Low levels of a potential that changes its power, bounded by tangent power laws

In the continuum in three dimensions, H = −∇² + V(r) (ħ = 1, mass ½), with V(r) = 30√(1 + r). A level (n,ℓ) has n radial nodes and angular momentum ℓ. Bound (0,0), (0,1), (1,0), (0,2), (1,1), (0,3), (2,0), (0,4) and (3,0), with errors relative to each level's kinetic energy.

Bounds are rounded outwards (lower ones down, upper ones up). Errors and gaps come from the printed numbers.

Here V′ = 15/√(1 + r) is positive, and V″ = −7.5/(1 + r)^(3/2). If V is a convex function of h(r), each tangent c + a h lies below V and bounds every level from below, by min–max. Concavity gives upper bounds. Any contact radius t is valid. The tables round the best t, and give the tangent's a and c, the level in the potential a h, and the bound that results. Errors are measured from the middle of the node count's intervals, in the last table.

For h = −1/r, rV″ + 2V′ = 7.5(4 + 3r)/(1 + r)^(3/2) is positive, so V is convex in h. Then a = 15t²/√(1 + t) and c = 15(2 + 3t)/√(1 + t). The Coulomb levels give E ≥ c − 0.25a²/N², with N = n + ℓ + 1. This is best where t³V′ = 15t³/√(1 + t) equals 2N².
level | N | t | a | c | level of a h | lower | error
(0,0) | 1 | 0.55 | 3.6446 | 43.976 | −3.321 | 40.65 | 56%
(0,1) | 2 | 0.9 | 8.8145 | 51.146 | −4.856 | 46.29 | 30%
(1,0) | 2 | 0.9 | 8.8145 | 51.146 | −4.856 | 46.29 | 78%
(0,2) | 3 | 1.21 | 14.773 | 56.807 | −6.062 | 50.74 | 20%
(1,1) | 3 | 1.21 | 14.773 | 56.807 | −6.062 | 50.74 | 56%
(0,3) | 4 | 1.5 | 21.345 | 61.664 | −7.119 | 54.54 | 15%
(2,0) | 3 | 1.21 | 14.773 | 56.807 | −6.062 | 50.74 | 85%
(0,4) | 5 | 1.77 | 28.236 | 65.882 | −7.973 | 57.90 | 12%
(3,0) | 4 | 1.5 | 21.345 | 61.664 | −7.119 | 54.54 | 88%

For h = r², rV″ − V′ = −7.5(2 + 3r)/(1 + r)^(3/2) is negative, so V is concave in h. Then a = 7.5/(t√(1 + t)) and c = 7.5(4 + 3t)/√(1 + t). The oscillator gives E ≤ c + M√a, with M = 4n + 2ℓ + 3. This is best where t³V′ = 15t³/√(1 + t) equals 0.5M².
level | M | t | a | c | level of a h | upper | error
(0,0) | 3 | 0.73 | 7.8112 | 35.296 | 8.385 | 43.69 | 22%
(0,1) | 5 | 1.06 | 4.9297 | 37.5191 | 11.1015 | 48.63 | 14%
(1,0) | 7 | 1.36 | 3.5898 | 39.447 | 13.263 | 52.71 | 26%
(0,2) | 7 | 1.36 | 3.5898 | 39.447 | 13.263 | 52.71 | 10%
(1,1) | 9 | 1.64 | 2.8146 | 41.174 | 15.099 | 56.28 | 23%
(0,3) | 9 | 1.64 | 2.8146 | 41.174 | 15.099 | 56.28 | 8.2%
(2,0) | 11 | 1.9 | 2.3180 | 42.720 | 16.747 | 59.47 | 28%
(0,4) | 11 | 1.9 | 2.3180 | 42.720 | 16.747 | 59.47 | 6.7%
(3,0) | 15 | 2.4 | 1.69477 | 45.555 | 19.527 | 65.09 | 29%

For h = √r, rV″ + V′/2 = 7.5/(1 + r)^(3/2) is positive, so V is convex in h. Then a = 30√t/√(1 + t) and c = 30/√(1 + t). By scaling, E ≥ c + ε a^(4/5), where ε is a node-count bound for −∇² + √r.
level | ε | t | a | c | level of a h | lower | error
(0,0) | 1.8333 | 0.66 | 18.916 | 23.285 | 19.262 | 42.54 | 7.1%
(0,1) | 2.3004 | 1 | 21.213 | 21.213 | 26.490 | 47.70 | 3.4%
(1,0) | 2.5506 | 1.21 | 22.1982 | 20.180 | 30.458 | 50.63 | 7.5%
(0,2) | 2.6575 | 1.3 | 22.5543 | 19.781 | 32.141 | 51.92 | 2.1%
(1,1) | 2.8543 | 1.48 | 23.175 | 19.050 | 35.279 | 54.32 | 5.1%
(0,3) | 2.9544 | 1.58 | 23.477 | 18.677 | 36.896 | 55.57 | 1.5%
(2,0) | 3.0511 | 1.68 | 23.752 | 18.325 | 38.461 | 56.78 | 6.8%
(0,4) | 3.2123 | 1.85 | 24.17045 | 17.7705 | 41.0624 | 58.832 | 1.1%
(3,0) | 3.4521 | 2.1 | 24.6916 | 17.039 | 44.887 | 61.92 | 6.2%

For h = r, V″ = −7.5/(1 + r)^(3/2) is negative, so V is concave in h. Then a = 15/√(1 + t) and c = 15(2 + t)/√(1 + t). By scaling, E ≤ c + ε a^(2/3), where ε is a node-count bound for −∇² + r.
level | ε | t | a | c | level of a h | upper | error
(0,0) | 2.3382 | 0.69 | 11.538 | 31.038 | 11.939 | 42.98 | 4.2%
(0,1) | 3.3613 | 1.02 | 10.554 | 31.873 | 16.173 | 48.05 | 3.2%
(1,0) | 4.088 | 1.27 | 9.9558 | 32.556 | 18.919 | 51.48 | 6.4%
(0,2) | 4.2482 | 1.32 | 9.8480 | 32.695 | 19.518 | 52.22 | 2.6%
(1,1) | 4.8845 | 1.54 | 9.4118 | 33.318 | 21.774 | 55.10 | 5.9%
(0,3) | 5.051 | 1.6 | 9.3026 | 33.489 | 22.342 | 55.84 | 2.2%
(2,0) | 5.5206 | 1.77 | 9.0126 | 33.978 | 23.909 | 57.89 | 7.5%
(0,4) | 5.7945 | 1.87 | 8.8542 | 34.266 | 24.800 | 59.07 | 1.8%
(3,0) | 6.7868 | 2.2 | 8.3853 | 35.218 | 28.012 | 63.23 | 8.3%

A validated node count gives the true levels. They are shown with the gap between the best bounds above, the uncertified kinetic energy and mean radius, and the local power 1 + rV″/V′ there:
level | E between | envelope gap | ⟨T⟩ | ⟨r⟩ | power
(0,0) | 42.815 and 42.816 | 11% | 3.90 | 0.697 | 0.79
(0,1) | 47.882 and 47.883 | 6.6% | 5.31 | 1.03 | 0.75
(1,0) | 51.087 and 51.088 | 14% | 6.14 | 1.28 | 0.72
(0,2) | 52.055 and 52.056 | 4.7% | 6.44 | 1.33 | 0.71
(1,1) | 54.684 and 54.685 | 11% | 7.08 | 1.56 | 0.70
(0,3) | 55.678 and 55.679 | 3.7% | 7.38 | 1.61 | 0.69
(2,0) | 57.306 and 57.307 | 14% | 7.73 | 1.79 | 0.68
(0,4) | 58.9186 and 58.9187 | 2.9% | 8.21 | 1.87 | 0.67
(3,0) | 62.479 and 62.480 | 15% | 9.01 | 2.26 | 0.65

Of the eight steps between these levels in order of energy, the envelopes prove all. Convexity in −1/r itself (Baumgartner–Grosse–Martin) puts (1,0) above (0,1), (1,1) above (0,2) and (2,0) above (1,1), in fact by 3.2, 2.6 and 2.6. Concavity in r² puts (1,0) below (0,2) and (1,1) below (0,3), in fact by 0.97 and 0.99.